TE gap above band 1 of a hexagonal photonic crystal of round holes, with plane group p6mm

Light in the plane of an infinite crystal obeys −∇·(∇H/ε) = (2πν)² H, for the field perpendicular to the plane, where ν is 1 over the vacuum wavelength. The cell is spanned by two unit vectors 120° apart. With centres in fractional coordinates, ε = 1 in a disc of radius 0.44 centred at (0, 0); and ε = 9 elsewhere. Bound max ν₁(k) and min ν₂(k) over the Brillouin zone.

Bounds, including that on |k|, are rounded outwards (lower ones down, upper ones up). So are the percentages that bound gap/midgap, which come from the printed bounds on ν.

Wave vectors are listed in the reciprocal basis, so exp(2πi G·r) is periodic for integers G = (h, j), and |G|² = (4/3)[h² + hj + j²]. The discs fill f = π×0.44²/(√3/2) ≈ 0.7023 of the cell. So 1/ε has mean 0.7354 and Fourier coefficients (8/9) × f F S, where F = 2J₁(x)/x at x = 2π|G| × radius, and S is the mean of exp(−2πi G·r) over the centres. These are the first few, with each entry calculated from unrounded values:

G | G² | x | F | S | coefficient
(1, 0) | 4/3 | 3.19 | 0.166 | 1 | 0.1034
(1, 1) | 4 | 5.53 | −0.123 | 1 | −0.0767
(2, 0) | 16/3 | 6.38 | −0.058 | 1 | −0.0363
(2, 1) | 28/3 | 8.45 | 0.064 | 1 | 0.0402
(3, 0) | 12 | 9.58 | 0.030 | 1 | 0.0189
(2, 2) | 16 | 11.06 | −0.034 | 1 | −0.0209
(3, 1) | 52/3 | 11.51 | −0.040 | 1 | −0.0248

Write [g] for a function's matrix in the kept plane waves. Ritz's method, with [1/ε], gives upper bounds. By Cauchy–Schwarz, multiplication by a positive g is at least the operator that is [1/g]⁻¹ on those waves and 0 on the rest. Apply that to g = 1/ε − 1/c, with a constant c > 9. The omitted waves then decouple and see ε = c. So replacing [1/ε] by 1/c + [1/g]⁻¹ gives lower bounds, so long as each omitted wave has |k + G|² ≥ cν².

For example, at k = (1/2, 0) keep the two waves with |k + G|² = 1/3, the next having 1. The better standing wave puts 0.7023 − 0.1164 of its squared gradient in the discs, so its Ritz value is ν² ≈ (1/3)×(0.5859/1 + 0.4141/9), and ν₁ ≤ 0.459. For ν = 0.242, c ≈ 17.08, and the replacement's smaller eigenvalue is 1/c + 1/(0.5859×1.0622 + 0.4141×19.025) ≈ 0.1762, at least ν²/|k|² ≈ 0.1757. So ν₁ ≥ 0.242 there.

Symmetry and time reversal leave 1/12 of the zone, a triangle with corners Γ = (0, 0), M = (1/2, 0) and K = (1/3, 1/3). There |k| ≤ 0.667, so c = (least omitted |G| − 0.667)²/0.72², rounded down, serves up to ν = 0.72. The usual inverse rule, [ε]⁻¹, is the limit c → ∞, which has no such guarantee. Where a coarse search puts the edges:

waves | next G² | c | ν₁ at K | ν₂ at M | ν₂ by the inverse rule | time
19 | 28/3 | 11 | [0.284, 0.464] | [0.430, 0.524] | 0.479 | 4 ms
61 | 76/3 | 36.7 | [0.317, 0.390] | [0.480, 0.516] | 0.485 | 6 ms
199 | 76 | 125 | [0.320, 0.342] | [0.487, 0.506] | 0.488 | 37 ms
595 | 676/3 | 396 | [0.321, 0.334] | [0.4902, 0.5002] | 0.490 | 0.5 s

With 595 waves, the symmetry points and corners have:

k | vacuum ν² | ν₁ | ν₂
Γ | 0, 4/3 (×6) | [0.000, 0.001] | [0.679, 0.713]
M | 1/3 (×2) | [0.292, 0.304] | [0.490, 0.501]
K | 4/9 (×3) | [0.321, 0.334] | [0.527, 0.540]

The quadratic form is convex in k. So on a triangle, the top Ritz value in the centre's lowest state is greatest at a corner, and bounds ν₁ from above. Five triangles give ν₁ ≤ 0.387:

corners | its ν there
Γ, (1/4, 0), (1/6, 1/6) | 0.118, 0.197, 0.231
(1/6, 1/6), (1/3, 1/12), (1/4, 1/4) | 0.226, 0.278, 0.310
(1/4, 0), M, (1/6, 1/6) | 0.203, 0.370, 0.235
(1/4, 1/4), (1/3, 1/12), K | 0.304, 0.300, 0.378
(1/3, 1/12), M, K | 0.300, 0.329, 0.387

For ν₂, take the lower-bound form, replace it by its tangent in k at the centre, and add a large penalty, of rank one, on its own lowest state there. The least eigenvalue is then at most ν₂², and concave in k, so it's least at a corner. Five triangles give ν₂ ≥ 0.455:

corners | its ν there
Γ, (1/4, 0), (1/6, 1/6) | 0.674, 0.590, 0.578
(1/6, 1/6), M, K | 0.554, 0.455, 0.472
(1/4, 0), (1/3, 1/12), (1/6, 1/6) | 0.593, 0.519, 0.589
(1/4, 0), (3/8, 0), (1/3, 1/12) | 0.590, 0.523, 0.524
(3/8, 0), M, (1/3, 1/12) | 0.522, 0.470, 0.523

Now bisect the worst cell repeatedly, each half keeping its parent's bound if that is better.

triangles | max ν₁ ≤ | min ν₂ ≥ | gap/midgap ≥ | time
1 + 1 | 0.443 | 0.400 | not proved | 0.4 s
5 + 5 | 0.387 | 0.455 | 16.1% | 2.3 s
20 + 20 | 0.335 | 0.489 | 37.3% | 7.8 s
80 + 80 | 0.334 | 0.490 | 37.8% | 36 s

So 0.334 < ν < 0.490 has no TE mode. Conversely ν₁ ≥ 0.321 at K and ν₂ ≤ 0.5002 at M, which encloses both edges and limits the ratio to 43.7%. Before rounding, the cutoff's uncertainty in those two levels makes up nearly all of the enclosures' combined width. Those two Ritz states hold 80% and 16% of their electric energy where ε = 9.

With 301 waves and other sizes:

radius | max ν₁ | min ν₂
0.38 | [0.267, 0.275] | [0.400, 0.417]
0.42 | [0.297, 0.311] | [0.460, 0.477]
0.46 | [0.355, 0.383] | [0.513, 0.525]
0.5 | [0.528, 0.579] | [0.548, 0.557]

Raising ε anywhere lowers every frequency, so 0.383 < ν < 0.46 stays free of TE modes even if each radius errs independently by up to 0.02.